Model of an ion on sidebands of two modes: which of two sectors lies lower

A doublet (σz = ±1, σ₊ = σ₋† = |↑⟩⟨↓|) couples to untruncated oscillators a and b. In units of a's quantum,
H = a†a + 0.5b†b + 1.5σz + 0.1(a²σ₊ + a†²σ₋) + 0.8(b†σ₊ + bσ₋).
E₁ is the lowest energy among the states that H connects to |0,0,↑⟩ (no quanta in a, none in b), and E₂ the same for |1,0,↓⟩. Enclose E₂ − E₁.

Bounds are rounded outwards (lower ones down, upper ones up), and pivots are rounded down. Gaps come from the printed numbers.

First sector. bσ₋ annihilates |0,0,↑⟩, and a†²σ₋ and b†σ₊ alternately generate |0,0,↑⟩, |2,0,↓⟩, |2,1,↑⟩, |4,1,↓⟩, |4,2,↑⟩, …. In this chain d(n) = ⟨n|H|n⟩ and β(n) = ⟨n−1|H|n⟩², counting sites from 0.
|2j,j,↑⟩: d(2j) = 2j + 0.5j + 1.5 = 2.5j + 1.5, β(2j) = 0.64j.
|2j+2,j,↓⟩: d(2j+1) = (2j+2) + 0.5j − 1.5 = 2.5j + 0.5, β(2j+1) = 0.01(2j+2)(2j+1).
Thus d = 1.5, 0.5, 4, 3, 6.5, 5.5, 9, 8, … and β = 0, 0.02, 0.64, 0.12, 1.28, 0.3, 1.92, 0.56, ….

Second sector. a²σ₊ annihilates |1,0,↓⟩, and b†σ₊ and a†²σ₋ alternately generate |1,0,↓⟩, |1,1,↑⟩, |3,1,↓⟩, |3,2,↑⟩, |5,2,↓⟩, ….
|2j+1,j,↓⟩: d(2j) = (2j+1) + 0.5j − 1.5 = 2.5j − 0.5, β(2j) = 0.01(2j+1)(2j).
|2j+1,j+1,↑⟩: d(2j+1) = (2j+1) + 0.5(j+1) + 1.5 = 2.5j + 3, β(2j+1) = 0.64(j+1).
Thus d = −0.5, 3, 2, 5.5, 4.5, 8, 7, 10.5, … and β = 0, 0.64, 0.06, 1.28, 0.2, 1.92, 0.42, 2.56, ….

In the second sector, ψ = (50, −11, 1) has Σψ² = 2622 and Σdψ² = −1250 + 363 + 2 = −885, and the links subtract 2(550√0.64 + 11√0.06) ≥ 885.3, so ⟨H⟩ ≤ (−885 − 885.3)/2622 ≤ −0.675. For any weight q > 0, a link can lower the energy by at most qψ(n)² + (β/q)ψ(n−1)², by a completed square. So H ≥ diag R, with R(n) = d(n) − q(n) − β(n+1)/q(n+1) and q(0) = 0. In the first sector, q(2j) = 2j and q(2j+1) = 0.5(2j+2) give
R(2j) = 2.5j + 1.5 − 2j − 0.02(2j+1) = 0.46j + 1.48,
R(2j+1) = 2.5j + 0.5 − 0.5(2j+2) − 0.32 = 1.5j − 0.82.
Beyond site 3, R(n) ≥ R(5) = 2.18 ≥ x = 0.307, so there the pivots of H − x, eliminated inwards by p(n) = d(n) − x − β(n+1)/p(n+1), are at least q(n). From q(4) = 4, rounding down:
p(3): 2.693 − 1.28/4 → 2.373
p(2): 3.693 − 0.12/2.373 → 3.642
p(1): 0.193 − 0.64/3.642 → 0.017
p(0): 1.193 − 0.02/0.017 → 0.016
All are positive, so E₁ ≥ 0.307 > −0.675 ≥ E₂.

Conversely, for E₁, ψ = (6, −50, 11, −1) has Σψ² = 2658 and Σdψ² = 54 + 1250 + 484 + 3 = 1791, and the links subtract 2(300√0.02 + 550√0.64 + 11√0.12) ≥ 972.4, so ⟨H⟩ ≤ (1791 − 972.4)/2658 ≤ 0.308. For E₂, q(2j) = 0.625(2j+1) and q(2j+1) = 2(j+1) give, for n ≥ 1,
R(2j) = 2.5j − 0.5 − 0.625(2j+1) − 0.32 = 1.25j − 1.445,
R(2j+1) = 2.5j + 3 − 2(j+1) − 0.016(2j+2) = 0.468j + 0.968.
Beyond site 3, R(n) ≥ R(4) = 1.055 ≥ x = −0.677, and from q(4) = 3.125:
p(3): 6.177 − 0.2/3.125 → 6.113
p(2): 2.677 − 1.28/6.113 → 2.467
p(1): 3.677 − 0.06/2.467 → 3.652
p(0): 0.177 − 0.64/3.652 → 0.001
Hence 0.982 ≤ E₁ − E₂ ≤ 0.308 + 0.677 = 0.985.

With more digits, and the two gaps' sum relative to the splitting of about 0.983:
last site kept | E₁ | E₂ | both gaps/splitting | decided | time
1 | [0.16, 0.49] | [−0.6757, −0.6741] | 0.34 | yes | 8 ms
2 | [0.3070, 0.3098] | [−0.67535, −0.67520] | 0.0030 | yes | 6 ms
3 | [0.30749, 0.30777] | [−0.67529618, −0.67529519] | 2.9e-4 | yes | 6 ms
4 | [0.3075987, 0.3076018] | [−0.675295828, −0.675295788] | 3.2e-6 | yes | 9 ms
So −0.9828977 ≤ E₂ − E₁ ≤ −0.9828944 from the last row, against −1 without the coupling. The last row's upper states have ⟨a†a⟩ ≈ 1.98, ⟨b†b⟩ ≈ 0.0463 and ⟨σz⟩ ≈ −0.883, against ⟨a†a⟩ ≈ 1.00, ⟨b†b⟩ ≈ 0.0463 and ⟨σz⟩ ≈ −0.908 (uncertified).

With the couplings scaled by λ:
λ | E₂ − E₁
0.25 | [−0.999, −0.998]
0.5 | [−0.996, −0.995]
0.75 | [−0.990, −0.989]
1 | [−0.983, −0.982]
1.25 | [−0.975, −0.974]
1.5 | [−0.967, −0.966]
2 | [−0.946, −0.945]